Zero-range trimers of one atom each of ¹⁷⁴Yb, ⁸⁸Sr and ⁵³Cr

One atom each of ¹⁷⁴Yb, ⁸⁸Sr and ⁵³Cr are at rest in the continuum, with orbital angular momentum L = 0. Units are such that ħ²/2m = 53/174, 53/88 and 1. The ¹⁷⁴Yb–⁸⁸Sr, ¹⁷⁴Yb–⁵³Cr and ⁸⁸Sr–⁵³Cr pairs have zero-range s-wave forces, which act only while the third particle's wave number q is below Λ = 1. The scattering length is a₁ = −50, −200, −3000, ∞, 1000, 300 or 20 for the first, with a₂ = −10 and a₃ = −300. Enclose the trimers' energies E = −B.

Bounds and ranges are rounded outwards (lower ends down, upper ends up), with λ and each entry of Schur's maximum rounded up. Percentage excesses come from the printed bounds.

Counting levels. Below the dimer threshold, the number of levels under −B equals the number of eigenvalues above 1 of the Skorniakov–Ter-Martirosian kernel K(q, q′) on 0 < q < Λ (Birman–Schwinger). With k = ħ²/2m, a pair ij and its spectator l have kinetic energy κp² + νq², where κ = kᵢ + kⱼ and ν = kₗ + kᵢkⱼ/κ, and d(q) is the pair's inverse scattering amplitude. Passing a particle k from a pair κ to a pair κ′ contributes w/(π sin φ) times the Legendre function Q₀(z) = artanh(1/z), where sin φ = k/√(κκ′) and w counts the exchanges:
¹⁷⁴Yb–⁸⁸Sr has κ ≈ 0.9069 and ν ≈ 1.202, so d₁(q) = √(1.326q² + 1.103B) − 1/a₁;
¹⁷⁴Yb–⁵³Cr has κ = 227/174 and ν ≈ 0.8358, so d₂(q) = √(0.6406q² + 0.7665B) − 1/a₂;
⁸⁸Sr–⁵³Cr has κ = 141/88 and ν ≈ 0.6805, so d₃(q) = √(0.4247q² + (88/141)B) − 1/a₃;
w = 1 and sin φ ≈ 0.2800 give K₁₂ ≈ 1.137 Q₀[((227/174)q² + 0.9069q′² + B)/((53/87)qq′)]/√(d₁(q) d₂(q′));
w = 1 and sin φ ≈ 0.4996 give K₁₃ ≈ 0.6371 Q₀[((141/88)q² + 0.9069q′² + B)/((53/44)qq′)]/√(d₁(q) d₃(q′));
w = 1 and sin φ ≈ 0.6917 give K₂₃ ≈ 0.4602 Q₀[((141/88)q² + (227/174)q′² + B)/(2qq′)]/√(d₂(q) d₃(q′)).
K is symmetric, and its other blocks vanish. These decimals are rounded, and everything is calculated from the unrounded κ, ν and sin φ.

Scale invariance. At B = 1/a = 0 and without the cut-off, each block multiplies q^(is − 1/2) by 2w sinh(φs)/[s sin 2φ cosh(πs/2)], with q measured in units of √κ. At s = 0 these form the matrix [0, 1.0558, 1.2088; 1.0558, 0, 1.5290; 1.2088, 1.5290, 0], whose top eigenvalue is at most λ = 2.54. It falls to 1 at s₀ ∈ [1.05375, 1.05376], so when every a is infinite there is an Efimov tower, with energy ratios tending to exp(2π/s₀) ≈ 389. Since Q₀ is positive and falls as B grows, Schur's test rules out levels below −B if d(q) ≥ λq√(ν/κ) for all q < Λ. Take a₁ = 300, where the threshold is at B ≈ 1.008×10⁻⁵. The worst q is Λ, so B ≤ max of κ(λΛ√(ν/κ) + 1/a)² − νΛ², that is of 6.58, 4.04 and 3.70.

Sharper tests. A trace of K² or K⁴ below 1 also excludes levels. For two-sided bounds, K is interpolated at n Gauss points on each of about 6 panels (more at shallower depths). Analyticity bounds the error in the Hilbert–Schmidt norm by a δ ∝ 3⁻ⁿ, and no eigenvalue moves by more. For the lowest level:
test | B ≥ | B ≤ | its excess over the best lower bound | time
Schur's test | – | 6.58 | 20572% | <0.01 s
tr K² < 1 | – | 0.0792 | 149% | 0.1 s
tr K⁴ < 1 | – | 0.0381 | 20% | 0.2 s
n = 7, δ ≈ 0.097 | 0.016 | 0.058 | 82% | 0.2 s
n = 10, δ ≈ 0.0036 | 0.0310 | 0.0326 | 2.4% | 0.2 s
n = 14, δ ≈ 4.4×10⁻⁵ | 0.031821 | 0.031841 | 0.032% | 0.3 s
n = 19, δ ≈ 1.8×10⁻⁷ | 0.03183068 | 0.03183085 | 0.00053% | 0.4 s
At that level K's largest eigenvalues in size are about 1.000, −0.604, −0.396, 0.212 and −0.135; all but the 1 are slack in the traces. The leading eigenvector is 30% ¹⁷⁴Yb–⁸⁸Sr, 33% ¹⁷⁴Yb–⁵³Cr and 37% ⁸⁸Sr–⁵³Cr. As the depth below threshold shrinks, the three highest eigenvalues rise (uncertified; the trace runs over all, unrounded):
depth | first | second | third | tr K²
3 | 0.0707 | 0.00059 | 8.0×10⁻⁶ | 0.007626
0.3 | 0.4692 | 0.0371 | 0.00356 | 0.3373
0.03 | 1.012 | 0.2180 | 0.0482 | 1.635
0.003 | 1.347 | 0.4673 | 0.1554 | 3.147
0.0003 | 1.503 | 0.6737 | 0.2856 | 4.326
3×10⁻⁶ | 1.586 | 0.8896 | 0.4841 | 5.728
3×10⁻⁸ | 1.596 | 0.9367 | 0.5332 | 6.086

The spectrum, with n = 19 (14 for the last column) and up to five levels. Depths are measured from the threshold.
a₁ | threshold B | depths of the levels | any other is shallower than
−50 | 0 | [0.02933, 0.02934] | 1×10⁻⁹
−200 | 0 | [0.03091, 0.03092] | 1×10⁻⁹
−3000 | 0 | [0.03142, 0.03143] | 1×10⁻⁹
∞ | 0 | [0.03146, 0.03147] | 1×10⁻⁹
1000 | 9.069×10⁻⁷ | [0.03157, 0.03158] | 1×10⁻⁹
300 | 1.008×10⁻⁵ | [0.03182, 0.03183] | 1×10⁻⁹
20 | 0.002267 | [0.03527, 0.03528] | 2×10⁻⁷
At a₁ = −50, −200 and −3000 the trimer is Borromean, as no pair binds.